From density inequalities to an energy bound: Bi¹⁰⁺

The bismuth ion Bi¹⁰⁺ has 73 electrons and a fixed nucleus, with H = Σᵢ(−½∇ᵢ² − 83/rᵢ) + W (continuum, nonrelativistic, atomic units), where W sums 1/rᵢⱼ over 2628 pairs. A state with density ρ has kinetic energy T ≥ K∫ρ^(5/3) with K = 2.235 (Lieb–Thirring, with Frank, Hundertmark, Jex and Nam's constant), and ⟨W⟩ ≥ D(ρ) − C∫ρ^(4/3) with C = 1.68 (Lieb–Oxford), where D is the Hartree energy. Use them to bound Bi¹⁰⁺'s lowest energy E.

Bounds are rounded outwards (lower ones down, upper ones up). Gaps and percentages come from the printed numbers.

The Hartree–Fock determinant [Xe] 4f¹⁴ 5d⁵ ⁶S gives E ≤ −20067. It has T = 20068 against K∫ρ^(5/3) = 14907, and a repulsion 361 below its Hartree energy against the allowance C∫ρ^(4/3) = 789 (ρ spherically averaged). So Lieb–Thirring gives away 5161, or 26% of T, and Lieb–Oxford 428.

Without W, Lieb–Thirring gives E ≥ −1.471 × 83² × 73^(1/3) ≥ −42353, where the exact shells give −83²(2/2 + 8/8 + 18/18 + 32/32 + 13/50) ≥ −29348. To keep W, use D(ρ) ≥ ∫Vρ − D(σ), which drops D(ρ − σ) ≥ 0. Here σ is a sum of Gaussians of charges q and radii a, with the potential V = Σq erf(r/a)/r. Then E ≥ 73μ − D(σ) + ∫min[Kρ^(5/3) − Cρ^(4/3) − (83/r − V + μ)ρ], minimized over ρ at each point. With (q, a) = (1.6, 0.0091), (9.1, 0.044), (25.8, 0.14), (35.9, 0.42) and μ = −9.3, E ≥ −30687. That is still 1339 below the bare shells.

Instead, apply Lieb–Thirring only to a share ε of T, just to tame the concave term, and keep the rest exact. As f(ρ) = εKρ^(5/3) − Cρ^(4/3) ≥ −C²ρ/(4εK), that costs about εT + 73C²/(4εK) = 20068ε + 23.0/ε, which suggests ε ≈ 0.034. The full bound is best at ε = 0.033, which leaves 73 electrons in h = −0.4835∇² − 83/r + V − C²/(0.132K), a shift of about 9.57. Then (q, a) = (1.2, 0.01), (5, 0.04), (15.4, 0.11), (33.4, 0.32), (17.9, 0.78) gives D(σ) ≤ 7613.08 (the unrounded sum of self-energies near 57.4, 249, 860, 1391, 164 and cross terms near 164, 189, 141, 31.1, 742, 584, 129, 1715, 395, 800) and, per electron, the lower bounds 1s² −3064.53, 2s² −525.99, 2p⁶ −506.37, 3s² −136.30, 3p⁶ −127.09, 3d¹⁰ −109.93, 4s² −41.40, 4p⁶ −37.43, 4d¹⁰ −30.12, 4f¹⁴ −20.33, 5s² −19.08, 5p⁶ −17.70, 5d⁵ −15.41, so E ≥ −13468.31 − 7613.08 ≥ −21082.

A better line under f is a tangent to its convex envelope g, taken at the local value of σ: f(ρ) ≥ g(σ) + g′(σ)(ρ − σ). For ε = 0.048, g = f above ρ = (C/(2εK))³ = 480, where the determinant has about 20 electrons. Now h = −0.476∇² − 83/r + V + g′(σ), with (q, a) = (0.15, 0.0053), (1.2, 0.012), (5.2, 0.043), (14.5, 0.11), (33.4, 0.31), (18.5, 0.77). The tables give its terms at a few radii (adding V's parts as rounded), and then its filled levels beside the unscreened ones.

r | σ | V | g′(σ)
0.01 | 80700 | 15 + 91 + 134 + 148 + 122 + 27 = 537 | 237
0.03 | 9480 | 5 + 40 + 117 + 145 + 121 + 27 = 455 | 32.7
0.1 | 1100 | 1 + 12 + 52 + 116 + 117 + 27 = 325 | −4.07
0.3 | 86.3 | 0.5 + 4.0 + 17.3 + 48.3 + 92.3 + 25.8 = 188.2 | −6.58
1 | 1.35 | 0.1 + 1.2 + 5.2 + 14.5 + 33.4 + 17.3 = 71.7 | −6.58
3 | under 0.001 | 0.05 + 0.40 + 1.73 + 4.83 + 11.13 + 6.17 = 24.31 | −6.58

subshell | electrons | −83²/(1.904n²) | determinant's orbital energy | level ≥
1s | 2 | −3618 | −3006 | −2947.32
2s | 2 | −905 | −519 | −511.70
2p | 6 | −905 | −500 | −495.07
3s | 2 | −402 | −131 | −132.04
3p | 6 | −402 | −122 | −123.89
3d | 10 | −402 | −105 | −108.26
4s | 2 | −226 | −35.6 | −38.23
4p | 6 | −226 | −31.4 | −34.52
4d | 10 | −226 | −23.8 | −27.49
4f | 14 | −226 | −13.4 | −17.81
5s | 2 | −145 | −11.1 | −16.09
5p | 6 | −145 | −9.45 | −14.77
5d | 5 | −145 | −7.01 | −12.51

With D(σ) ≤ 7647.52 (the unrounded sum of self-energies near 1.69, 47.9, 251, 763, 1436, 177 and cross terms near 15.5, 20.3, 22.3, 18.2, 4.07, 158, 177, 146, 32.5, 720, 626, 141, 1661, 389, 840) and ∫[σg′(σ) − g(σ)] ≤ 271.01, E ≥ −12969.65 − 7647.52 − 271.01 ≥ −20889. Other shares, with σ refitted, give:

ε | constant shift: E ≥ | tangent: E ≥ | gain
0.01 | −22214 | −22212 | 2
0.02 | −21265 | −21224 | 41
0.1 | −22131 | −21072 | 1059
0.2 | −24753 | −21634 | 3119

Evaluating each step in the determinant splits the gap (uncertified):

step | constant, ε = 0.033 | tangent, ε = 0.048
Lieb–Oxford | 428 | 428
Lieb–Thirring on εT | 170 | 248
replacing f by a line | 401 | 135
D(ρ − σ) | 1 | 1
the rest (orbital relaxation, mesh and rounding) | 15 | 10

The pointwise, constant and tangent bounds miss the determinant by 53%, 5.1% and 4.1% of its energy. In the last, Lieb–Oxford causes 52% of the gap. The bound −20889 closes 91% of the bare shells' gap. Onsager's smearing, which needs no share of T, gives the best bound, E ≥ −20415. The pointwise, constant and tangent bounds took 1, 2 and 10 seconds, but the constant one started from the σ of Onsager's bound, which took 8.